Proving Temple's hypothesis for ¹Σ⁺, ³Σ⁺ and ³Π in He₂H³⁺ (line with spacings R and 5R/4, R = 1.25 bohr)

Two electrons move in the continuum around fixed nuclei: He(1), H and He(2) lie on a line in that order, with spacings R and 5R/4, where R = 1.25. In atomic units Ĥ = h₁ + h₂ + 1/r₁₂, with h = −∇²/2 − 2/r_He(1) − 1/r_H − 2/r_He(2). Energies omit the nuclear repulsion, 2/1.25 + 2/1.563 + 4/2.813 ≈ 4.302. The point group is C∞v, of whose rotations about the z axis only multiples of 45° are used to sort the states. In each of the sectors ¹Σ⁺ (totally symmetric), ³Σ⁺ and ³Π (transforming like x), the levels are E₀ ≤ E₁ ≤ …, with each multiplet counted once. How much repulsion must a bound on E₁ keep for Temple's inequality to bound E₀?

Bounds are rounded outwards (lower ones and ρ down, upper ones up). Gaps and widths come from the printed numbers, and the gaps are rounded up.

For a normalized ψ of K symmetrized correlated Gaussians, λ = ⟨Ĥ⟩ is an upper bound and r = (Ĥ − λ)ψ is the residual. If λ < ρ ≤ E₁, then (Ĥ − E₀)(Ĥ − ρ) ≥ 0, which gives Temple's E₀ ≥ λ − ‖r‖²/(ρ − λ). Even with half its kinetic energy, h is certified to stay above −6.3. So with T the electrons' kinetic energy and any s > 0, Ĥ + c ≥ (T + s)/2 for c = 12.6 + s/2. Dividing the product by Ĥ + c discounts the residual's short wavelengths, and gives the weighted bound E₀ ≥ λ − μ(ρ + c)/(ρ − λ) for a certified μ ≥ 2⟨r|(T + s)⁻¹|r⟩. Both norms are rounded up far enough to cover the rounding of λ.

The states of h below −0.57 are counted by the eigenvalues above 1 of its Birman–Schwinger kernel. Expanding that in 1950 Sturmians, with a bound on the rest, shows that eigenvalue number 32 is at most 0.965, so there are only 31: 11×σ + 6×π + 3×δ + φ. Gaussian orbitals |i⟩ approximate those, and 3×π + 4×σ + δ more, marked °, allow for correlation. Bounds on their residuals prove h ≥ Σ eᵢ|i⟩⟨i| − 0.57(1 − P), where P projects on all 43. These are the main ones used below, with their radius about the centre of charge, their mean inverse distance from each kind of centre (which shows where they sit) and their e:

orbital | √⟨r²⟩ | ⟨1/r_He(1)⟩ | ⟨1/r_H⟩ | ⟨1/r_He(2)⟩ | e
1σ | 1.36 | 1.51 | 1.04 | 0.66 | −3.673
2σ | 1.57 | 0.79 | 0.70 | 1.65 | −3.351
3σ | 1.50 | 0.92 | 1.18 | 0.82 | −2.234
1π | 1.91 | 0.56 | 0.66 | 0.51 | −1.823
4σ | 2.7 | 0.50 | 0.51 | 0.42 | −1.472
2π | 2.4 | 0.50 | 0.48 | 0.52 | −1.368
5σ | 3.2 | 0.42 | 0.40 | 0.50 | −1.292
6σ | 3.6 | 0.40 | 0.44 | 0.38 | −1.013
3π | 3.8 | 0.33 | 0.37 | 0.31 | −0.972
7σ | 2.9 | 0.48 | 0.45 | 0.49 | −0.955
9π° | 3.5 | 0.53 | 0.76 | 0.48 | −0.150
15σ° | 2.9 | 1.29 | 0.92 | 0.84 | −0.056

Without repulsion a configuration has its bare energy, the sum of its e. A state with an electron outside P is only known to lie above −3.673 − 0.57 = −4.243, a ceiling on every bound from these orbitals. Bazley's projection restores part of the repulsion: by Cauchy–Schwarz, 1/r₁₂ is at least the operator that is (Q r₁₂ Q)⁻¹ on a set Q of configurations and 0 elsewhere, so that replacement lowers every level. A bound is set either by an eigenvalue of the matrix inside Q or by something left outside. Q starts from the lowest two configurations. Each later step adds the lowest one outside if that holds the bound down, and otherwise the one that gains most at that step. The first few give a certificate: with their bare energies D on a diagonal and a rounded matrix M ≥ Q r₁₂ Q, completing squares in D + M⁻¹ − x leaves as many negative ones as there are eigenvalues below x. That is done with the exact M⁻¹ and shown rounded, without terms under 0.0005, and rounding M and x can leave it a little below the table's row for the same configurations. The conclusions use each table's last row, and not these short certificates. Each table also shows how far below λ the two bounds on E₀ fall with that ρ, rounded up.

¹Σ⁺ has 15·16/2 (σ⊗σ) + 9·10/2 (π⊗π) + 4·5/2 (δ⊗δ) + 1·2/2 (φ⊗φ) = 176 configurations. With K = 256 (50 s), λ = −6.6802517, ‖r‖² = 0.120, s = 2, c = 13.6 and μ = 7.19×10⁻⁶.

added to Q | its bare energy | ρ set by | ρ | ρ − λ | Temple gap | weighted gap
nothing |  | 1σ 2σ | −7.024 | −0.3437483 | no bound | no bound
(1σ)² | −3.673 − 3.673 = −7.346 | (2σ)² | −6.702 | −0.0217483 | no bound | no bound
1σ 2σ | −3.673 − 3.351 = −7.024 | (2σ)² | −6.702 | −0.0217483 | no bound | no bound
(2σ)² | −3.351 − 3.351 = −6.702 | Q's matrix | −6.256 | 0.4242517 | 0.283 | 0.0001245
1σ 3σ | −3.673 − 2.234 = −5.907 | Q's matrix | −6.246 | 0.4342517 | 0.277 | 0.0001218
1σ 5σ | −3.673 − 1.292 = −4.965 | Q's matrix | −6.237 | 0.4432517 | 0.271 | 0.0001195
(3σ)² | −2.234 − 2.234 = −4.468 | Q's matrix | −6.231 | 0.4492517 | 0.268 | 0.0001180
all 176 |  | Q's matrix | −6.143 | 0.5372517 | 0.224 | 0.0000998

In this order it takes three configurations to lift ρ above λ. For the first three, with x = −6.257:

rows of M | rows of M⁻¹, to four decimals | diagonal of D + M⁻¹ − x
1.511  −0.435  0.478 | 0.7600  0.1541  −0.1700 | −0.3290
−0.435  1.599  −0.495 | 0.1541  0.7191  0.1672 | −0.0479
0.478  −0.495  1.688 | −0.1700  0.1672  0.6896 | 0.2446

The quadratic form is about −0.329(v₁ − 0.468v₂ + 0.517v₃)² + 0.332(v₃ + 0.264v₂)² + 0.0012v₂². Outside Q nothing is below 1σ 3σ at −5.907, so E₁ ≥ −6.257, against the table's −6.256.

³Σ⁺ has 15·14/2 (σ⊗σ) + 9·8/2 (π⊗π) + 4·3/2 (δ⊗δ) = 147 configurations. With K = 256 (48 s), λ = −6.6004823, ‖r‖² = 0.0822, s = 2, c = 13.6 and μ = 2.99×10⁻⁶.

added to Q | its bare energy | ρ set by | ρ | ρ − λ | Temple gap | weighted gap
nothing |  | 1σ 3σ | −5.907 | 0.6934823 | 0.119 | 0.0000332
1σ 2σ | −3.673 − 3.351 = −7.024 | 1σ 3σ | −5.907 | 0.6934823 | 0.119 | 0.0000332
1σ 3σ | −3.673 − 2.234 = −5.907 | 2σ 3σ | −5.585 | 1.0154823 | 0.0810 | 0.0000236
2σ 3σ | −3.351 − 2.234 = −5.585 | Q's matrix | −5.377 | 1.2234823 | 0.0672 | 0.0000201
1σ 6σ | −3.673 − 1.013 = −4.686 | Q's matrix | −5.370 | 1.2304823 | 0.0669 | 0.0000200
2σ 7σ | −3.351 − 0.955 = −4.306 | Q's matrix | −5.367 | 1.2334823 | 0.0667 | 0.0000200
1σ 15σ° | −3.673 − 0.056 = −3.729 | Q's matrix | −5.364 | 1.2364823 | 0.0665 | 0.0000200
all 147 |  | Q's matrix | −5.331 | 1.2694823 | 0.0648 | 0.0000195

Dropping the repulsion already gives ρ > λ. For the first three, with x = −5.377:

rows of M | rows of M⁻¹, to four decimals | diagonal of D + M⁻¹ − x
2.554  −0.163  −0.549 | 0.4155  0.0344  0.1013 | −1.2315
−0.163  1.898  0.024 | 0.0344  0.5298  0.0028 | −0.0002
−0.549  0.024  2.243 | 0.1013  0.0028  0.4706 | 0.2626

The quadratic form is about −1.231(v₁ − 0.028v₂ − 0.082v₃)² + 0.271(v₃ + 0.021v₂)² + 0.0006v₂². Outside Q nothing is below 1σ 4σ at −5.145, so E₁ ≥ −5.377.

³Π has 15·9 (σ⊗π) + 9·4 (π⊗δ) + 4·1 (δ⊗φ) = 175 configurations. With K = 256 (77 s), λ = −5.01080, ‖r‖² = 0.102, s = 2, c = 13.6 and μ = 3.51×10⁻⁵. This ψ also reaches ³Φ, which Bazley's bound puts above −4.243.

added to Q | its bare energy | ρ set by | ρ | ρ − λ | Temple gap | weighted gap
nothing |  | 2σ 1π | −5.174 | −0.16320 | no bound | no bound
1σ 1π | −3.673 − 1.823 = −5.496 | Q's matrix | −5.052 | −0.04120 | no bound | no bound
2σ 1π | −3.351 − 1.823 = −5.174 | 1σ 2π | −5.041 | −0.03020 | no bound | no bound
1σ 2π | −3.673 − 1.368 = −5.041 | Q's matrix | −4.767 | 0.24380 | 0.419 | 0.00128
2σ 3π | −3.351 − 0.972 = −4.323 | Q's matrix | −4.761 | 0.24980 | 0.409 | 0.00125
3σ 2π | −2.234 − 1.368 = −3.602 | Q's matrix | −4.756 | 0.25480 | 0.401 | 0.00122
2σ 9π° | −3.351 − 0.150 = −3.501 | Q's matrix | −4.754 | 0.25680 | 0.398 | 0.00121
all 175 |  | Q's matrix | −4.741 | 0.26980 | 0.379 | 0.00116

In this order it takes three configurations to lift ρ above λ. For the first three, with x = −4.768:

rows of M | rows of M⁻¹, to four decimals | diagonal of D + M⁻¹ − x
2.26  −0.05  −0.25 | 0.4477  0.0155  0.0443 | −0.2803
−0.05  2.36  −0.32 | 0.0155  0.4313  0.0538 | 0.0253
−0.25  −0.32  2.64 | 0.0443  0.0538  0.3895 | 0.1165

The quadratic form is about −0.280(v₁ − 0.055v₂ − 0.158v₃)² + 0.123(v₃ + 0.455v₂)² + 0.0006v₂². Outside Q nothing is below 2σ 2π at −4.719, so E₁ ≥ −4.768, against the table's −4.767.

Below, E₀ is enclosed by λ and the smallest gap. Separate Ritz calculations bound E₁ from above. The width of E₀'s enclosure is given relative to the ionization energy (the ion's ground energy, from a separate trial function, less this level's upper bound: −3.671 + 6.680 = 3.009 for ¹Σ⁺, −3.671 + 6.600 = 2.929 for ³Σ⁺, −3.671 + 5.010 = 1.339 for ³Π).

sector | leading configurations of E₀ → E₁ (uncertified) | E₀ | width | E₁ | E₁ − E₀
¹Σ⁺ | (1σ)² (64%) → 1σ 2σ (59%) | [−6.6803515, −6.6802517] | 0.0033% | [−6.143, −6.083] | [0.537, 0.598]
³Σ⁺ | 1σ 2σ (99%) → 1σ 3σ (98%) | [−6.6005018, −6.6004823] | 0.00067% | [−5.331, −5.315] | [1.269, 1.286]
³Π | 1σ 1π (95%) → 2σ 1π (77%) | [−5.01196, −5.01080] | 0.087% | [−4.741, −4.735] | [0.269, 0.277]

The second Ritz value of ψ's Gaussians, −5.311 in ³Σ⁺ and −4.728 in ³Π, is above E₁ and would be a false ρ. The lowest triplet is ³Σ⁺, as the same methods give ³Π ≥ −5.01196, ³Δ ≥ −4.422 and at least −4.243 in every other sector.